A separable force with a repulsive part

(a) An s wave u(r), with u(0) = 0, has the energy ∫u′² − g(∫Au)² + h(∫Bu)², where A = e^(−2r), B = e^(−3r), g = 36 and h = 48. Enclose its lowest energy E₀.
(b) As in (a), with g = 60.

Bounds are rounded outwards (lower ones down, upper ones up), and the test's values are rounded towards 1. Gaps and percentages come from the rounded numbers as printed.

(a) Dropping both positive terms, E₀ ≥ −g∫A² = −36(1/4) = −9. To keep the kinetic energy, let [·, ·] be the form of the inverse of κ² − d²/dr², so that [e^(−ar), e^(−br)] = 1/((a + b)(a + κ)(b + κ)). By Cauchy–Schwarz, E₀ ≥ −κ² exactly when g([A, A] − [A, B]²/(1/h + [B, B])) ≤ 1.

Without the repulsion, κ = 9/8 passes, as g[A, A] = 36(16/625) = 576/625 ≤ 1. So E₀ ≥ −81/64.

At κ = 1/3, [A, A] = 9/196, [A, B] = 9/350 and [B, B] = 3/200. The test gives 36(9/196 − (9/350)²/(43/1200)) ≤ 0.989, so E₀ ≥ −1/9.

At κ = 3/10, [A, A] = 25/529, [A, B] = 20/759 and [B, B] = 50/3267. The test gives 36(25/529 − (20/759)²/(1889/52272)) ≥ 1.0096, so E₀ < −9/100.

So −0.1112 ≤ E₀ ≤ −0.0900, a gap of 21% of the binding energy. Numerically (uncertified) E₀ ≈ −0.09938. On the same scale the lower bounds −9.0000, −1.2657 and −0.1112 miss it by 8956%, 1174% and 12%, and the upper by 9.4%.

(b) Dropping both positive terms, E₀ ≥ −g∫A² = −60(1/4) = −15.

Without the repulsion, κ = 2 passes, as g[A, A] = 60(1/64) = 15/16 ≤ 1. So E₀ ≥ −4.

At κ = 4/3, [A, A] = 9/400, [A, B] = 9/650 and [B, B] = 3/338. The test gives 60(9/400 − (9/650)²/(241/8112)) ≤ 0.963, so E₀ ≥ −16/9.

At κ = 5/4, [A, A] = 4/169, [A, B] = 16/1105 and [B, B] = 8/867. The test gives 60(4/169 − (16/1105)²/(139/4624)) ≥ 1.0016, so E₀ < −25/16.

So −1.778 ≤ E₀ ≤ −1.562, a gap of 14% of the binding energy. Numerically (uncertified) E₀ ≈ −1.5711. On the same scale the lower bounds −15.000, −4.000 and −1.778 miss it by 855%, 155% and 13%, and the upper by 0.58%.